The ground-state spin of spins 1/2 on a square orthobicupola

All 16 sites have spin s = 1/2. H = Σ J Sᵢ·Sⱼ over 32 bonds:
J = 2 on 1–8, 2–3, 4–5, 6–7
J = 1 on 1–2, 1–9, 1–13, 2–9, 2–13, 3–4, 3–10, 3–14, 4–10, 4–14, 5–6, 5–11, 5–15, 6–11, 6–15, 7–8, 7–12, 7–16, 8–12, 8–16, 9–10, 9–12, 10–11, 11–12, 13–14, 13–16, 14–15, 15–16
Without diagonalizing, which total spin from 0 to 8 has the least energy E(S)? M is the total Sᶻ.

Bounds are rounded outwards (lower ones down, upper ones up). Differences and the percentage come from the printed bounds.

Lieb–Mattis fails on the loop 1–2–9–1, with its 3 antiferromagnetic bonds. A best collinear state turns 3, 4, 7, 8, 9, 11, 13, 15 down and frustrates 1–2, 3–4, 5–6, 7–8, for an energy −9 + 2×1 = −7 and |M| = 0. A matrix-product state certifies E(0) ≤ −11.761. Any sector with a lower bound above that is out.

Split H − 2M into solvable pieces and their symmetry images, whose minima add up to a lower bound. S(A) sums the spins on the sites A, and a ⊗ b → c gives the sizes of two spins and of their sum. M′ is a piece's own M:
  S₁·S₈ − M′ is least at 1/2 ⊗ 1/2 → 0: −0.75 − 1×0 = −0.75; likewise S₂·S₃, S₄·S₅ and S₆·S₇
  0.25 S(1,2,9)² is least at spin 1/2: 0.25×0.75 = 0.1875 [8 images]
  0.5 S(1,12)·S(8,9) − 0.5M′ is least at 1 ⊗ 1 → 0: 0.5×(−2) − 0.5×0 = −1 [8 images]
  0.5 S(9,11)·S(10,12) − M′ is least at 1 ⊗ 1 → 1: 0.5×(−1) − 1×1 = −1.5; likewise S(13,15)·S(14,16)
Bonds in several pieces get their full J: 2×0.5 = 1 on 1–2, 1–9, 9–10; 1 + 2×0.5 = 2 on 1–8 (and bonds equivalent by symmetry). The pieces' fields total 1 + 2×0.5 = 2 on every site. Subtract the squares' s(s+1) terms, 4.5. The sum is −4×0.75 + 8×0.1875 − 8×1 − 2×1.5 − 4.5 = −17, so at M = S, E(S) ≥ −17 + 2S. That reaches −11.761 at S ≈ 2.62, and excludes S ≥ 3.

A moment bound minimizes ⟨H⟩ requiring only ⟨O†O⟩ ≥ 0 for spin polynomials O of a given degree (at degree 3, scalars and vectors on connected sites), and that S² acts as S(S+1) in the moments used. Optimality adds two facts about a sector's lowest state: ⟨[H, Sᵢ·Sⱼ×Sₖ]⟩ = 0, and ⟨[O, [H, O]]⟩ ≥ 0 for O = Σ c Sᵢ·Sⱼ. Certified bounds on E(S) (costs are for S = 0), with a dash where one wasn't run:
S | multiplets | degree 1 (15 moments, <0.1 s) ≥ | degree 2 (431, 0.8 s) ≥ | + optimality (431, 1 s) ≥ | + degree 3 (2103, 9 s) ≥ | trial ≤
0 | 1430 | −21.001 | −11.908 | −11.848 | −11.780 | −11.761
1 | 3432 | −20.501 | −11.351 | −11.266 | −11.161 | −11.058
2 | 3640 | −19.501 | −10.180 | – | – | –
The spins not listed are already excluded.

Degree 1 removes none; degree 2 removes S = 1 and 2. E(0) is enclosed to 0.019 (0.16% of 11.761). So the ground state has S = 0, as the collinear state suggests. The lowest level of another spin lies between −11.161 + 11.761 = 0.6 and −11.058 + 11.78 = 0.722 higher.

Uncertified, symmetrized ⟨Sᵢ·Sⱼ⟩ at S = 0 in the last relaxation (trial state in brackets), for one bond of each symmetry class: 0.05 (0.04) on 1–2, −0.62 (−0.62) on 1–8, −0.23 (−0.23) on 1–9, −0.41 (−0.41) on 9–10.